Testing seven moments of three boson modes

The a are boson annihilation operators. Does any state have these means?
  (a) ⟨a₂⟩ = −1.16, ⟨a₁a₃⟩ = 0.3, ⟨a₁†a₁⟩ = 1.9, ⟨a₂†a₂⟩ = 0.48, ⟨a₃†a₃⟩ = 0.24, ⟨a₂†a₁a₃⟩ = −1.2, ⟨a₁†a₃†a₁a₃⟩ = 0
  (b) ⟨a₂⟩ = 1, ⟨a₁a₃⟩ = 0.55, ⟨a₁†a₁⟩ = 0.55, ⟨a₂†a₂⟩ = 0.05, ⟨a₃†a₃⟩ = 0.7, ⟨a₂†a₁a₃⟩ = 0.05, ⟨a₁†a₃†a₁a₃⟩ = 0.85
  (c) ⟨a₂⟩ = 0.58, ⟨a₁a₃⟩ = −1.48, ⟨a₁†a₁⟩ = 0.02, ⟨a₂†a₂⟩ = 0.8, ⟨a₃†a₃⟩ = 1.06, ⟨a₂†a₁a₃⟩ = 0.04, ⟨a₁†a₃†a₁a₃⟩ = 0.58
  (d) ⟨a₂⟩ = 0.66, ⟨a₁a₃⟩ = −0.72, ⟨a₁†a₁⟩ = 0.76, ⟨a₂†a₂⟩ = 0.06, ⟨a₃†a₃⟩ = 0.52, ⟨a₂†a₁a₃⟩ = 0.78, ⟨a₁†a₃†a₁a₃⟩ = 0.06

(a) For A = x₁ + x₂·a₂† + x₃·a₁†a₃† with real x, every state has ⟨A†A⟩ = xᵀMx ≥ 0. Here Mᵢⱼ is the real part of ⟨Oᵢ†Oⱼ⟩, for the operators O in A. The given means are real, so the adjoint of each operator has the same mean:
  M₁₁ = 1; M₁₂ = ⟨a₂⟩; M₁₃ = ⟨a₁a₃⟩
  M₂₂ = 1 + ⟨a₂†a₂⟩; M₂₃ = ⟨a₂†a₁a₃⟩
  M₃₃ = 1 + ⟨a₁†a₁⟩ + ⟨a₃†a₃⟩ + ⟨a₁†a₃†a₁a₃⟩
With the given numbers, M = [[1, −1.16, 0.3], [−1.16, 1.48, −1.2], [0.3, −1.2, 3.14]]. No principal 2 × 2 minor is negative. Completing squares,
  50xᵀMx = (2/37)(−29x₁ + 37x₂ − 30x₃)² + (3/2072)(56x₁ − 395x₃)² − (6583/56)x₃².

The squared forms are independent, so a negative coefficient makes xᵀMx negative for some x, and no state has these means. For example, A = 3 + 3a₂† + a₁†a₃† demands 19 + 18⟨a₂⟩ + 6⟨a₁a₃⟩ + ⟨a₁†a₁⟩ + 9⟨a₂†a₂⟩ + ⟨a₃†a₃⟩ + 6⟨a₂†a₁a₃⟩ + ⟨a₁†a₃†a₁a₃⟩ ≥ 0, but 19 + 18·(−1.16) + 6·0.3 + 1.9 + 9·0.48 + 0.24 + 6·(−1.2) = −0.82.

(b) With the given numbers, M = [[1, 1, 0.55], [1, 1.05, 0.05], [0.55, 0.05, 3.1]]. Completing squares,
  20xᵀMx = (1/20)(20x₁ + 20x₂ + 11x₃)² + (x₂ − 10x₃)² − (881/20)x₃².

No state has these means: A = 4 − 4a₂† − a₁†a₃† demands 33 − 32⟨a₂⟩ − 8⟨a₁a₃⟩ + ⟨a₁†a₁⟩ + 16⟨a₂†a₂⟩ + ⟨a₃†a₃⟩ + 8⟨a₂†a₁a₃⟩ + ⟨a₁†a₃†a₁a₃⟩ ≥ 0, but 33 − 32 − 8·0.55 + 0.55 + 16·0.05 + 0.7 + 8·0.05 + 0.85 = −0.1.

(c) With the given numbers, M = [[1, 0.58, −1.48], [0.58, 1.8, 0.04], [−1.48, 0.04, 2.66]]. Completing squares,
  50xᵀMx = (1/50)(50x₁ + 29x₂ − 74x₃)² + (1/14675)(1123x₂ + 587x₃)² − (14977/1174)x₂².

No state has these means: A = 4 − a₂† + 2a₁†a₃† demands 21 − 8⟨a₂⟩ + 16⟨a₁a₃⟩ + 4⟨a₁†a₁⟩ + ⟨a₂†a₂⟩ + 4⟨a₃†a₃⟩ − 4⟨a₂†a₁a₃⟩ + 4⟨a₁†a₃†a₁a₃⟩ ≥ 0, but 21 − 8·0.58 + 16·(−1.48) + 4·0.02 + 0.8 + 4·1.06 − 4·0.04 + 4·0.58 = −0.04.

(d) With the given numbers, M = [[1, 0.66, −0.72], [0.66, 1.06, 0.78], [−0.72, 0.78, 2.34]]. Completing squares,
  50xᵀMx = (1/13)(−12x₁ + 13x₂ + 39x₃)² + (5/8)(9x₁ + 8x₂)² − (1217/104)x₁².

No state has these means: A = 2 − 2a₂† + a₁†a₃† demands 9 − 8⟨a₂⟩ + 4⟨a₁a₃⟩ + ⟨a₁†a₁⟩ + 4⟨a₂†a₂⟩ + ⟨a₃†a₃⟩ − 4⟨a₂†a₁a₃⟩ + ⟨a₁†a₃†a₁a₃⟩ ≥ 0, but 9 − 8·0.66 + 4·(−0.72) + 0.76 + 4·0.06 + 0.52 − 4·0.78 + 0.06 = −0.7.